Thermal correlation of the spin-½ XYZ model on the honeycomb lattice at T = 25

The infinite honeycomb lattice has sites A and B in each cell (x,y). The bonds are A–B, A–B(−1,0), A–B(0,−1) and their translates, where a bare letter means cell 0. Each site has Pauli matrices X, Y, Z, and H is the sum of −XᵢXⱼ − 2 YᵢYⱼ − 3 ZᵢZⱼ over bonds. Bound ⟨Z₁Z₂⟩, where spin 1 is on A and spin 2 is on B, in any equilibrium state at temperature T = 25 that has all of H's symmetries.

Bounds are rounded outwards (lower ones down, upper ones up), unless marked "about". Gaps come from the printed numbers.

In equilibrium no local operator a can lower the free energy, which gives the energy–entropy balance ⟨a†[H,a]⟩/T ≥ ⟨a†a⟩ ln(⟨a†a⟩/⟨aa†⟩). The right side is convex, and so at least its tangent (1 + t)⟨a†a⟩ − c⟨aa†⟩ whenever c ≥ eᵗ.

Number the nearby sites 3 = B(−1,0), 4 = B(0,−1), 5 = A(1,0), 6 = A(0,1). Then [H, X₁] = 4iZ₁Y₂ − 6iY₁Z₂ + 4iZ₁Y₃ − 6iY₁Z₃ + 4iZ₁Y₄ − 6iY₁Z₄ and [H, Z₁] = 2iY₁X₂ − 4iX₁Y₂ + 2iY₁X₃ − 4iX₁Y₃ + 2iY₁X₄ − 4iX₁Y₄, and so on. Symmetry, with complex conjugation, reduces the averages needed below to m₁ = ⟨Z₁Z₂⟩, m₂ = ⟨X₁X₂⟩, m₃ = ⟨Y₁Y₂⟩, m₄ = ⟨Z₂Z₃⟩, m₅ = ⟨X₂X₃⟩ and m₆ = ⟨Y₂Y₃⟩. Each inequality is scaled to whole numbers.

For a lower bound:
a = X₁X₂ − Y₁Y₂ has ⟨a†a⟩ = 2 + 2m₁, ⟨aa†⟩ = 2 + 2m₁ and ⟨a†[H,a]⟩ = 48m₁ + 8m₂ + 16m₃ + 48m₄, and with t = 0, c = 1 gives 6m₁ + m₂ + 2m₃ + 6m₄ ≥ 0.
a = −iY₂ − X₁Z₂ − iY₁ has ⟨a†a⟩ = 3 − 2m₁ + 2m₂ + 2m₃, ⟨aa†⟩ = 3 + 2m₁ − 2m₂ + 2m₃ and ⟨a†[H,a]⟩ = −8 + 50m₁ + 6m₂ + 8m₃ − 24m₄ + 8m₅, and with t = 0, c = 1 gives −4 + 75m₁ − 47m₂ + 4m₃ − 12m₄ + 4m₅ ≥ 0.
a = X₂ + X₁ + iY₁Z₂ + iZ₁Y₂ has ⟨a†a⟩ = 4 − 4m₁ + 4m₂ + 4m₃, ⟨aa†⟩ = 4 + 4m₁ + 4m₂ − 4m₃ and ⟨a†[H,a]⟩ = −8 + 56m₁ + 8m₂ + 24m₃ − 48m₄ + 16m₅ + 32m₆, and with t = 1/8, c = 17/15 gives −43 + 1691m₁ + 53m₂ − 1211m₃ − 288m₄ + 96m₅ + 192m₆ ≥ 0.
a = −iY₂ + X₁Z₂ + iY₁ − Z₁X₂ has ⟨a†a⟩ = 4 − 4m₁ − 4m₂ − 4m₃, ⟨aa†⟩ = 4 + 4m₁ + 4m₂ − 4m₃ and ⟨a†[H,a]⟩ = −32 + 80m₁ + 48m₂ + 64m₃ − 48m₄ − 16m₅ − 32m₆, and with t = −1/8, c = 23/26 gives −807 + 6655m₁ + 5823m₂ + 1639m₃ − 1248m₄ − 416m₅ − 832m₆ ≥ 0.
Added with weights 620, 139, 3, 1, these make −1492 + 25873m₁ + 69m₂ − 198m₃ − 60m₄ + 428m₅ − 256m₆ ≥ 0. As no m exceeds 1 in size, m₁ ≥ 481/25873, about 0.019.

For an upper bound:
a = X₁X₂ + Y₁Y₂ has ⟨a†a⟩ = 2 − 2m₁, ⟨aa†⟩ = 2 − 2m₁ and ⟨a†[H,a]⟩ = 48m₁ + 8m₂ + 16m₃ − 48m₄, and with t = 0, c = 1 gives 6m₁ + m₂ + 2m₃ − 6m₄ ≥ 0.
a = −iY₂ + Z₁X₂ has ⟨a†a⟩ = 2 + 2m₁, ⟨aa†⟩ = 2 − 2m₁ and ⟨a†[H,a]⟩ = 12 + 36m₁ + 12m₂ + 12m₃ + 24m₄, and with t = 1/2, c = 5/3 gives 61 − 367m₁ + 36m₂ + 36m₃ + 72m₄ ≥ 0.
a = −iY₂ − X₁Z₂ + iY₁ + Z₁X₂ has ⟨a†a⟩ = 4 + 4m₁ + 4m₂ − 4m₃, ⟨aa†⟩ = 4 − 4m₁ − 4m₂ − 4m₃ and ⟨a†[H,a]⟩ = 32 + 80m₁ + 48m₂ + 48m₄ + 16m₅ − 32m₆, and with t = 1/2, c = 5/3 gives 73 − 355m₁ − 403m₂ − 25m₃ + 72m₄ + 24m₅ − 48m₆ ≥ 0.
a = X₂ − X₁ + iY₁Z₂ − iZ₁Y₂ has ⟨a†a⟩ = 4 + 4m₁ − 4m₂ + 4m₃, ⟨aa†⟩ = 4 − 4m₁ − 4m₂ − 4m₃ and ⟨a†[H,a]⟩ = 40 + 88m₁ − 24m₂ + 72m₃ + 48m₄ − 16m₅ + 32m₆, and with t = 1, c = 11/4 gives 115 − 387m₁ − 99m₂ − 403m₃ + 48m₄ − 16m₅ + 32m₆ ≥ 0.
Added with weights 454, 32, 3, 5, these make 2746 − 12020m₁ − 98m₂ − 30m₃ + 36m₄ − 8m₅ + 16m₆ ≥ 0. As no m exceeds 1 in size, m₁ ≤ 1467/6010, about 0.244.

Imposing this for every a on k connected sites, at 12 equally spaced t up to ±0.55, with stationarity and positive density matrices on k + 1 sites, is a semidefinite program. Gaps are relative to a 14-site cluster's uncertified 0.12.
k | shapes of k sites | unknown averages | m₁ ≥ | m₁ ≤ | gap | time
1 | 1 | 3 | −0.288 | 1.000 | 1073% | 0.1 s
2 | 1 | 6 | 0.059 | 0.216 | 131% | 0.1 s
3 | 1 | 51 | 0.083 | 0.168 | 71% | 1 s

At k = 3, the range is [−1.000, 1.000] without the balance inequalities, [0.083, 0.279] with only the negative t, [0.074, 0.170] with only the positive t, and [0.082, 0.173] with four t up to ±0.45. Leaving out stationarity changes neither end by as much as 0.001. At other temperatures, with the t spaced to suit, it is [0.027, 0.033] at T = 100, [0.050, 0.071] at T = 50, [0.113, 0.431] at T = 25/2 and [0.112, 0.824] at T = 25/4.